Freezing one spin at a time: a lower bound for a ring of 6 sites in the Hubbard model

The six sites have one orbital each, and the six bonds are 1–2–3–4–5–6 and 1–6. The Hamiltonian is H = −t Σ hᵢⱼ + U Σ nᵢ↑nᵢ↓, where hᵢⱼ = Σσ (c†ᵢσ cⱼσ + h.c.) hops along a bond. Here t = 1 and U = 2, so energies are in units of t.

We bound E₀, the lowest energy of this finite lattice model with four electrons, from below using only 6×6 matrices.

Bounds are rounded outwards (lower ones down, upper ones up, after a tiny safety margin that can shift even round values), unless marked “about”. Percentages come from the printed numbers.

The one-electron levels are ±2 and ±1 (twice), so four free electrons leave an open shell, with two in the two orbitals at −1. Minimizing the one-body part and the interaction separately gives about −6.00. From above, the best determinant found, with Sᶻ = 1, gives −4.999 and a numerical eigenvector of spin 1 over 225 determinants gives E₀ ≤ −5.191, a correlation energy of 0.192.

Every multiplet has a state with two electrons of each spin. Write H = H↑ + H↓, where H↑ has the up spins' one-body terms and half of the interaction. The down electrons don't move in H↑ (a Falicov–Kimball model), so its minimum is found by freezing them on two sites, raising those by 1, and filling the lowest two levels. H↓ has the same minimum. There are 15 patterns, in 3 symmetry classes, and all were bounded in interval arithmetic in <0.01 s. A bond is cut if just one of its ends holds a frozen electron.

frozen on | equivalent patterns | bonds cut | moving electrons there | energy ≥
{1, 4} | 3 | 4 | 0.21 | −2.7321
{1, 2} | 6 | 2 | 0.19 | −2.6814
{1, 3} | 6 | 4 | 0.35 | −2.5769

With {1, 4} frozen, the filled levels are −1.732 and −1, and the next is −0.414. No pattern cuts more than its four bonds. Before rounding, the filled levels add up to the table's first energy, so E₀ ≥ 2×(−2.7321) = −5.4642. That closes 66% of the distance from −6.00 to the upper bound and leaves 142% of the correlation energy. A term Σ wᵢ(nᵢ↑ − nᵢ↓) can be moved from one half to the other, but all sites are equivalent and the bound is concave in w, so that gains nothing. For other U and electron numbers N the same steps give:

U | N | a lowest pattern at w = 0 | bonds cut | E₀ ≥ | E₀ ≤ (determinant)
−4 | 4 | {1, 4} | 4 | −11.124 | −10.034
0.5 | 4 | {1, 4} | 4 | −5.843 | −5.749
4 | 4 | {1, 4} | 4 | −5.124 | −4.063
8 | 4 | {1, 2} | 2 | −4.856 | −3.324
16 | 4 | {1, 2} | 2 | −4.690 | −3.070
2 | 2 | {1} | 2 | −3.783 | −3.666
2 | 6 | {1, 3, 5} | 6 | −5.596 | −4.999
2 | 8 | {1, 2, 4, 5} | 4 | −1.465 | −0.999
2 | 10 | {1, 2, 3, 4, 5} | 2 | 4.217 | 4.334